A two-dimensional donor with Rashba and Dresselhaus couplings, in a Zeeman field

In effective atomic units, H = ½p² + 1.5σ_xp_y − ½σ_yp_x − 2σ_z − 1/r, with Pauli matrices σ. The Rashba and Dresselhaus constants are 1 and 0.5, with x along [110]. Enclose E, the lowest level with J_z = L_z + σ_z/2 ≡ 1/2 mod 2, in the 2D continuum.

Bounds, including intermediate ones, are rounded outwards (lower ones down, upper ones up). Gaps and percentages come from the printed numbers.

Without the attraction, H₀ has the lowest band ½p² − √((1.5p_y)² + (½p_x)² + 2²). At its minimum the spin makes an angle with the field whose cosine is 8/9, and the energy is E₀ = −1.5²/2 − 2²/4.5 = −145/72.

Absorbing the coupling into a matrix gauge field costs at most (0.25 + 2.25)/2, so the diamagnetic inequality gives E ≥ −2 − 1.25 − 2 = −5.25. Giving 0.29p² to the attraction puts its lowest level in this sector, n = 1/2, at −2/0.58. Then the band of H₀ − 0.29p² starts at −1.5²/0.84 − 0.42·2²/4.5 ≥ −3.052. Together, E ≥ −6.501. From above, the trial function e^(−λr) with n, m, spin = 1/2, 0, ↑ has ⟨H⟩ = 0.5λ² − 2λ − 2, and λ = 2 gives E ≤ −4.

To prove E ≥ ε, show that H − ε has no negative eigenvalue. For a share t of the kinetic energy, write H − ε = [t(p² + λ²)/2 − 1/r] + W. The bracket is diagonal in the Sturmians, which are Coulomb functions with the common exponent λ and ⟨1/r⟩ = 1. Its entries are tλn − 1, with n = radial nodes + |m| + ½, so only the first few are negative. If W ≥ 0, then W ≥ WP(PWP)⁻¹PW for any projector P (Aronszajn), and with P on a few Sturmians that leaves a finite matrix. For one function φ, with w = ⟨s, Wφ⟩ on each Sturmian s, the determinant changes sign, so that one negative eigenvalue is lifted, if ⟨φ, Wφ⟩ + Σw²/(tλn − 1) < 0. Sturmians left out of a table have w = 0.

Take t = 0.51, λ = 3 and ε = −5.03. Then the band of H₀ − 0.255p² starts at −1.5²/0.98 − 0.49·2²/4.5 ≥ −2.73148. That is at least ε + tλ²/2 = −2.735, so W ≥ 0. For the single Sturmian φ with n, m, spin = 1/2, 0, ↑,
  Wφ = [0.735/r + 0.53 + 1.5σ_xp_y − ½σ_yp_x − 2σ_z]φ.
The table has each operator's element between s and φ at λ = 1. By scaling, w is their sum with the weights 0.53/3 ≈ 0.17667, 1.5, −0.5 and −2/3 ≈ −0.66667, plus 0.735 for s = φ.
s (n, m, spin) | overlap | σ_xp_y | σ_yp_x | σ_z | w | tλn − 1 | w²/(tλn − 1)
1/2, 0, ↑ | 1/2 | 0 | 0 | 1/2 | 0.49000 | −0.235 | −1.0217
3/2, 0, ↑ | −1/2 | 0 | 0 | −1/2 | 0.24500 | 1.295 | 0.046351
3/2, 1, ↓ | 0 | √2/4 | −√2/4 | 0 | 0.70711 | 1.295 | 0.38610
3/2, −1, ↓ | 0 | −√2/4 | −√2/4 | 0 | −0.35355 | 1.295 | 0.096523
The last column and ⟨φ, Wφ⟩ = 0.49000 add up to −0.0027 < 0. That lifts the bracket's only negative entry, so E ≥ −5.03.

A mixture φ = Σ c·s does better, at t = 0.55, λ = 2.5 and ε = −4.65. Then the band of H₀ − 0.275p² starts at −1.5²/0.9 − 0.45·2²/4.5 = −2.9. That covers ε + tλ²/2 = −2.93125. With ⟨X⟩ for ⟨s, Xφ⟩ at λ = 2.5,
  w = ⟨s, Wφ⟩ = 1.125·n·c + 1.525⟨1⟩ + 1.5⟨σ_xp_y⟩ − 0.5⟨σ_yp_x⟩ − 2⟨σ_z⟩.
s (n, m, spin) | c | ⟨1⟩ | ⟨σ_xp_y⟩ | ⟨σ_yp_x⟩ | ⟨σ_z⟩ | w | tλn − 1 | w²/(tλn − 1)
1/2, 0, ↑ | 15 | 3.200 | −1.061 | 0.3536 | 3.200 | 5.149 | −0.3125 | −84.84
3/2, 0, ↑ | −1 | −3.600 | 0 | 0 | −3.600 | 0.02250 | 1.0625 | 4.8e-4
3/2, 1, ↓ | −2 | −1.200 | 5.303 | −5.303 | 1.200 | 3.001 | 1.0625 | 8.476
3/2, −1, ↓ | 1 | 0.6000 | −5.303 | −5.303 | −0.6000 | −1.501 | 1.0625 | 2.120
5/2, 0, ↑ | 0 | 0.4000 | 1.061 | −0.3536 | 0.4000 | 1.578 | 2.4375 | 1.022
5/2, 1, ↓ | 0 | 0.6928 | −0.6124 | 0.6124 | −0.6928 | 1.217 | 2.4375 | 0.61
5/2, −1, ↓ | 0 | −0.3464 | 0.6124 | 0.6124 | 0.3464 | −0.6087 | 2.4375 | 0.15
5/2, 2, ↑ | 0 | 0 | −1.732 | −1.732 | 0 | −1.732 | 2.4375 | 1.231
5/2, −2, ↑ | 0 | 0 | −0.8660 | 0.8660 | 0 | −1.732 | 2.4375 | 1.231
Here Σ cw = 69.71 and the last column sums to −70.00. Their total is negative, so E ≥ −4.65.

Now P takes all Sturmians with n ≤ N. The upper bound is Rayleigh–Ritz's in the same shells, with its own λ, and both are checked in interval arithmetic.
N | functions | λ | t | lower | upper | gap/binding | seconds, given λ
1/2 | 1 | 3 | 0.51 | −5.03 | −4.00 | 0.40 | 0.01
3/2 | 4 | 2.8 | 0.49 | −4.635 | −4.571 | 0.025 | 0.009
5/2 | 9 | 2.8 | 0.49 | −4.6210 | −4.6132 | 0.0030 | 0.009
9/2 | 25 | 2.8 | 0.49 | −4.618155 | −4.618106 | 1.9e-5 | 0.01
13/2 | 49 | 2.8 | 0.49 | −4.61813841 | −4.61813814 | 1.0e-7 | 0.01
The binding energy obeys 2.60424925 ≤ E₀ − E ≤ 2.60424953, and relative gaps use its lower end. The earlier lower bounds fall short of the best upper one by 24% (diamagnetic inequality), 72% (shared kinetic energy), 16% (one-function projection) and 1.2% (mixture).

Perturbation theory from −2 adds −2 at first order, and −1.25 (|m| = 1) at second order. Its total, −5.250, is below the best lower bound by 24% of the binding energy.

Keeping only the lowest angular momenta, at N = 9/2 and the same λ, with t searched afresh:
max abs(m) | its weight in ψ at N = 13/2 (uncertified) | lower | upper
0 | 0.9111 | −5.02 | −3.99
1 | 0.0788 | −4.633 | −4.577
2 | 0.0096 | −4.6205 | −4.6144
3 | 4.5e-4 | −4.618213 | −4.61789

The best Ritz function's moments (uncertified), with the first trial's in brackets, are ⟨1/r⟩ ≈ 4.48 (4.00), ⟨r⟩ ≈ 0.428 (0.500), ⟨σ_xp_y⟩ ≈ −0.860 (0), ⟨σ_yp_x⟩ ≈ 0.205 (0) and ⟨σ_z⟩ ≈ 0.841 (1.00).

Other levels, bounded the same way:
sector | level | lower | upper | level − E ≥ | ≤
J_z ≡ −1/2 mod 2 | 1 | −3.0184 | −3.0183 | 1.5997 | 1.5999

Varying the Zeeman field:
Zeeman field | E₀ | binding at least | at most
0 | −1.125 | 2.0670 | 2.0671
1 | −97/72 | 2.4778 | 2.4781
2 | −145/72 | 2.6042 | 2.6043
4 | −4 | 2.4058 | 2.4059
8 | −8 | 2.2395 | 2.2396
So the binding energy isn't monotonic in it.